The mixture A₃BC in a two-dimensional trap, with Gaussian forces

Three bosons A of mass 1, one particle B of mass 2 and one particle C of mass 3 move in ℝ², each with p²/2m + ½mx² (ħ = ω = 1). A pair at distance r has V = 4 exp(−r²/4) for AA, V = −2 exp(−r²/4) for AB, V = 8 exp(−r²/4) for AC and V = 2 exp(−r²/4) for BC. E is the ground-state energy.

Bounds, including those on the pairs' levels, are rounded outwards (lower ones down, upper ones up). The gap and its percentage come from the printed numbers.

The total mass is 3 + 2 + 3 = 8. Post's identity makes H − 1 a sum of pair terms ½wp² + ½kr² + V, with k = mm′/8 and w = (m + m′)²/(8mm′). Bazley's projection certifies their levels.
pair | number | k | w | √(wk) | first order | level ≥
AA | 3 | 1/8 | 1/2 | 0.2500 | 0.2500 + 2.6667 | 1.2220
AB | 3 | 1/4 | 9/16 | 0.3750 | 0.3750 − 1.4545 | −1.2164
AC | 3 | 3/8 | 2/3 | 0.5000 | 0.5000 + 6.0000 | 3.0458
BC | 1 | 3/4 | 25/48 | 0.6250 | 0.6250 + 1.6552 | 2.1831
So E ≥ 1 + 3 × 1.2220 − 3 × 1.2164 + 3 × 3.0458 + 2.1831 = 12.3373.

The internal kinetic energy of A₃ can be reshared, since any normalized mix of pᵢ − P/N, pⱼ − P′/N′ and two species' relative momentum is conjugate to r, with P and P′ their total momenta. A share s from N bosons of total mass M gives like pairs w = 4s/M, and n unlike pairs √w = Σ√(s(N − 1)²/Mn) + √((M + M′)²/8MM′n). A gives 0.25 (was 3/8) to AA, 0.53 (was 1/4) to AB and 0.22 (was 3/8) to AC (0.33 s to optimize).
pair | w, rounded down | √(wk) | first order | level ≥
AA | 0.25 × 4/3 ≥ 0.33333 | 0.2041 | 0.2041 + 2.8404 | 1.1731
AB | [√(0.53 × 4/9) + √(25/144)]² ≥ 0.81361 | 0.4510 | 0.4510 − 1.3784 | −1.0705
AC | [√(0.22 × 4/9) + √(1/6)]² ≥ 0.51975 | 0.4415 | 0.4415 + 6.1808 | 2.9873
BC | 25/48 ≥ 0.52083 | 0.6250 | 0.6250 + 1.6552 | 2.1831
Now E ≥ 1 + 3 × 1.1731 − 3 × 1.0705 + 3 × 2.9873 + 2.1831 = 12.4528.

From above take exp(−½Σar²), with a = −0.041 for AA, 0.43 for AB, −0.04 for AC and 0.42 for BC. A pair has ⟨r²⟩ = R and ⟨exp(−r²/4)⟩ = (1 + R/4)^(−1), where R is its resistance in a network of conductances a. Modes within A have stiffness −3 × 0.041 + 1 × 0.43 − 1 × 0.04 = 0.267. Energies are rounded up.
pair | R | (1/2)a(1/m + 1/m′) | (1/2)kR | ⟨V⟩ | all such pairs
AA | 2/0.267 ≈ 7.4906 | −0.0410 | 0.4682 | 1.3925 | 5.4591
AB | (2/3)/0.267 + 1/1.122 ≈ 3.3881 | 0.3225 | 0.4236 | −1.0828 | −1.0101
AC | (2/3)/0.267 + 1/0.19684 ≈ 7.5771 | −0.0266 | 1.4208 | 2.7641 | 12.4749
BC | 1/0.287692 ≈ 3.4759 | 0.1750 | 1.3035 | 1.0702 | 2.5487
With the centre of mass, E ≤ 20.4726.

So 12.4528 ≤ E ≤ 20.4726. The gap 8.0198 is 48% of the trial state's Σ|⟨V⟩| = 16.8, and resharing gained little. Gaussians of the unrounded widths overshoot the reshared levels by totals of 2.1296 for AA, 1.5941 for AB, 3.6957 for AC and 0.2655 for BC, leaving 0.3349 for the trial state's extra kinetic energy and rounding. Repulsion wins, as E is above the free 5.

Changing only AB gives:
V for AB | A's share to AB | Post | reshared | upper
2 exp(−r²/4) | 0.11 | 20.378 | 20.412 | 26.051
−exp(−r²/4) | 0.41 | 14.803 | 14.839 | 22.038
−4 exp(−r²/4) | 0.67 | 7.174 | 7.486 | 16.944